Umbrella motion of 3,4-difluoroaniline

Let x measure the pyramidal distortion at N in 3,4-difluoroaniline (SMILES Nc1ccc(F)c(F)c1), as mass-weighted distance from planarity along a relaxed path, in units of 0.78 √u Å. In cm⁻¹, on the whole line,

H = −27.7 d²/dx² + V, V = −1982.2x² + 1913.5x⁴.

V was fitted to MP2/def2-TZVP energies for |x| ≤ 1.0 (rms error 10 cm⁻¹); the rounded numbers define H. Bound the lowest even and odd levels, E₀ and E₁, and their difference δ. All claims are about this model, not about experiment.

Bounds, including derived ones and any figure marked "at most", are rounded outwards (lower ones down, upper ones up). Widths, ratios and the percentage come from the printed numbers.

V has minima of −513.3 at x = ±0.720, with harmonic quantum 662.8. A tangent to V as a function of x² is an oscillator that lies under it:

V ≈ −527.4 + 26.975x² + 1913.5(x² − 0.525)².

Dropping the last term gives E₀ ≥ −501, from −527.4 + √(27.7·26.975). That falls short of the best upper bound below by 96% of the zero-point energy, 277.4. The tangent at x² = 0.57 gives E₁ ≥ −399, from −621.7 + 3√(27.7·199.19).

Bazley and Fox keep part of what was dropped: R² ≥ RPR for any projector P. For that take

V = −6907.735 + 5289.1x² + 1913.5(x² − 1.9)².

Its oscillator has states |n⟩ at −6907.735 + 382.764(2n + 1), and R = x² − 1.9 has ⟨n|R|n⟩ = 0.03618(2n + 1) − 1.9 and ⟨n + 2|R|n⟩ = 0.03618√((n + 1)(n + 2)). The rest of V is 1913.5R². With P on the first N states of a given parity, only finitely many levels move. For N = 1, R|0⟩ = −1.864|0⟩ + 0.05117|2⟩, so the even block is

[122.2, −182.5; −182.5, −4988.9],

with lowest eigenvalue at least −4996; the first unmoved even level is −3463. The smaller of the two bounds E₀, and is still below the tangent bound. Upper ends in the table are Ritz values in the same N + 1 states.

N | E₀ | E₁ | δ | width/final δ | time
1 | [−4996, −40] | [−4234, 49] | [−4194, 5045] | 220 | 9 ms
2 | [−3475, −146] | [−2719, −113] | [−2573, 3362] | 140 | 8 ms
4 | [−528, −232] | [−202.5, −193.2] | [29, 335] | 7.4 | 7 ms
6 | [−236.19, −235.93] | [−194.58, −194.43] | [41.35, 41.76] | 0.0099 | 10 ms
8 | [−235.93856, −235.93829] | [−194.43949, −194.43893] | [41.49880, 41.49963] | 2.0×10⁻⁵ | 10 ms
10 | [−235.9383105, −235.9383085] | [−194.4389699, −194.4389673] | [41.499338, 41.499344] | 1.4×10⁻⁷ | 10 ms

The two brackets separate at N = 4. At N = 4 the lower bound on E₀ is off by at most 300 and the upper one by at most 4.0. The last row also gives E₂ in [182.61564, 182.61567] and E₃ in [467.87785, 467.87787]. Since E₀ < V(0) = 0, the ground state of 3,4-difluoroaniline dips at planarity; the higher eigenvalues of the last row's matrices show that exactly 2 levels lie below the barrier. E₃ − E₂ is 6.9 times δ. The semiclassical estimate 662.8·exp(−1.267)/√(eπ) = 63.9, with the barrier integral at the harmonic level, is 1.54 times δ.

With the same V and other masses, and R chosen afresh for each:

change | kinetic coefficient | N | E₀ | δ | lower end/41.499338
D for H on N | 15.6 | 10 | [−287.928, −287.927] | [10.300, 10.302] | 0.248
T for H on N | 11.3 | 10 | [−316.296, −316.295] | [3.8085, 3.8086] | 0.0918

Gaps and ratios use the printed bounds unless stated. Intermediate decimals and uncertified values are each rounded from full precision. The final bounds are the row N = 10, and the worked block is the row N = 1.